Temple's bound for H₈⁷⁺ as a piece of the simple cubic lattice

Nuclei 1–8, each of charge 1, are fixed at (0,0,1), (0,1,0), (0,1,1), (0,2,1), (1,1,1), (1,2,1), (1,2,2) and (2,2,1), in units of 1.5. An electron in ℝ³, at distances r₁, …, r₈ from them, has H = −½Δ − 1/r₁ − … − 1/r₈ in atomic units. We enclose its ground energy E from a trial function's mean ⟨H⟩ and variance σ².

Bounds are rounded outwards (lower ones down, upper ones up), and gaps come from the printed numbers. Each basis's ⟨H⟩ and Eckart's numerator are rounded up, and ρ and Eckart's denominator down.

The point group C₂ makes the sites within {1,8}, {2,7} and {3,6} equivalent. The distances, which the sums use unrounded, are
site | to 1 | to 2 | to 3 | to 4 | to 5 | to 6 | to 7 | to 8 | others' charge/distance, summed | ⟨H⟩ in its 1s orbital
1 | 0 | 2.12 | 1.5 | 3 | 2.12 | 3.35 | 3.67 | 4.24 | 2.75 | −3.12
2 | 2.12 | 0 | 1.5 | 2.12 | 2.12 | 2.60 | 3.67 | 3.67 | 3.01 | −3.35
3 | 1.5 | 1.5 | 0 | 1.5 | 1.5 | 2.12 | 2.60 | 3.35 | 3.82 | −3.96
4 | 3 | 2.12 | 1.5 | 0 | 2.12 | 1.5 | 2.12 | 3 | 3.41 | −3.68
5 | 2.12 | 2.12 | 1.5 | 2.12 | 0 | 1.5 | 2.12 | 2.12 | 3.69 | −3.92

The ground state has no node, so the group leaves it unchanged, and all trial functions below are invariant too. If ρ is at most the next level of that symmetry, then ⟨(H−E)(H−ρ)⟩ ≥ 0, so E ≥ ⟨H⟩ − σ²/(ρ − ⟨H⟩) once ⟨H⟩ < ρ. Birman–Schwinger with N Sturmian shells on each of the 8 sites and a bounded tail certifies these floors under the first three such levels:
N | lowest | second | third | time
2 | −5.91 | −5.60 | −5.56 | 30 ms
4 | −4.67 | −3.70 | −3.43 | 40 ms
6 | −4.59 | −3.56 | −3.16 | 0.1 s
8 | −4.58 | −3.55 | −3.13 | 0.6 s
9 | −4.577 | −3.537 | −3.116 | 1.3 s
So take ρ = −3.54.

As a first trial function u, add up
−e^(−0.2rᵢ²) + 2e^(−1.5rᵢ²) for i = 1,8;
3e^(−1.5rᵢ²) for i = 2,7;
3e^(−0.2rᵢ²) + 10e^(−1.5rᵢ²) for i = 3,6;
−e^(−0.2r₄²) + 6e^(−1.5r₄²);
e^(−0.2r₅²) + 9e^(−1.5r₅²).
With T = −½Δ and V = T − H, normalized u has ⟨T⟩ = 0.694, ⟨V⟩ = 5.101, ‖Tu‖² = 1.60, 2⟨Tu,Vu⟩ = 9.14 and ⟨V²⟩ = 28.01. So ⟨H⟩ is in [−4.408, −4.407] and σ² = ‖Hu‖² − ⟨H⟩² ≈ 1.60 − 9.14 + 28.01 − 19.43, from unrounded integrals, is at most 1.04, which gives E ≥ −4.408 − 1.04/0.867 ≥ −5.61.

Now give each site Gaussians with exponents 0.04×2.5ʲ, j = 0–31 for s, 1–10 for p, 1–6 for d and 2–4 for f, and keep their combinations of that symmetry; the interval integrals take 29 s. Temple uses the Ritz vector, and Lehmann's bound is Temple's maximized over the basis, which grows in j or in angular momentum, whichever gives the smaller σ². The split is the percentage of σ² within 0.1 of a site, from 0.1 to 1, and beyond 1 (uncertified).
basis | size | ⟨H⟩ | σ² ≤ | split | Temple | Lehmann | its gap/(−E)
s, j≤3 | 20 | −4.465 | 0.908 | 35/52/13 | −5.45 | −5.38 | 20%
s, j≤6 | 35 | −4.514 | 0.534 | 60/28/12 | −5.07 | −5.01 | 11%
s, j≤10 | 55 | −4.516 | 0.248 | 28/45/27 | −4.78 | −4.74 | 4.9%
sp, j≤10 | 165 | −4.5700 | 0.0731 | 87/9/4 | −4.641 | −4.638 | 1.5%
sp, j≤15 | 190 | −4.5700 | 0.0160 | 43/39/18 | −4.586 | −4.584 | 0.31%
spd, j≤15 | 316 | −4.57144 | 0.00698 | 96/3/1 | −4.5783 | −4.5781 | 0.15%
spd, j≤20 | 341 | −4.571449 | 0.000989 | 69/22/9 | −4.57241 | −4.57235 | 0.020%
spd, j≤25 | 366 | −4.571449 | 0.000393 | 21/56/23 | −4.57184 | −4.57178 | 0.0072%
spdf, j≤25 | 447 | −4.571467 | 0.000118 | 63/28/9 | −4.57159 | −4.57158 | 0.0025%
spdf, j≤31 | 477 | −4.5714677 | 5.28×10⁻⁵ | 19/62/19 | −4.571519 | −4.571511 | 0.00095%
In the last row Temple's bound is 5.28×10⁻⁵/1.03 ≈ 5.1×10⁻⁵ under ⟨H⟩, and beats the Sturmian floor −4.577.

Raising the top exponent from 37253 to 3.6×10⁶ divides σ² by 7.1 and lifts Temple's bound by 0.0059, while the unrounded ⟨H⟩ moves by 7×10⁻⁹. A missing cusp costs variance in proportion to (charge × ψ)² at the site. The best ψ has |ψ| = 0.087 at {1,8}, |ψ| = 0.15 at {2,7}, |ψ| = 0.44 at {3,6}, |ψ| = 0.31 at {4} and |ψ| = 0.43 at {5}, which, counting every site, predicts shares of 2%, 6%, 53%, 13% and 26% (rounded to total 100%); within 0.1 of the sites, the row spd, j≤15 has 2%, 7%, 53%, 13% and 25% (rounded to total 100%).

Leaving out some of the 477 functions moves the two unrounded bounds as follows:
left out | ⟨H⟩ rises by | Lehmann falls by
j>10 | 6.3×10⁻⁶ | 0.060
exponents up to 0.1 | 4.2×10⁻⁸ | 8.4×10⁻⁷
p | 0.0011 | 0.014
d | 0.00068 | 0.0033
f | 1.9×10⁻⁵ | 0.00020
those on {1,8} | 0.00074 | 0.0030
those on {2,7} | 0.0020 | 0.020
those on {3,6} | 0.017 | 0.18
those on {4} | 0.0038 | 0.0035
those on {5} | 0.0076 | 0.0083

The second level's floor from N = 2, −5.60, is under E itself and can't serve as ρ. With ρ = −3.7 from N = 4, Temple's last gap would be 6.1×10⁻⁵ in place of 5.1×10⁻⁵. Ignoring symmetry, ρ couldn't exceed the first excited level, about −3.894 (uncertified), which would widen the gap at least 1.5-fold. Lehmann's method with two levels under ρ = −3.12 gives E ≥ −4.571498. Its floor for the second level of this symmetry, with the second Ritz value, puts that level in [−3.52996, −3.52982], which is [1.04150, 1.04168] above E. By Eckart's inequality, at most (⟨H⟩ − E)/(ρ − E) ≤ 3.1×10⁻⁵/1.03 ≤ 3.1×10⁻⁵ of the last Ritz vector's squared norm lies outside the true state. Altogether −4.571498 ≤ E ≤ −4.5714677.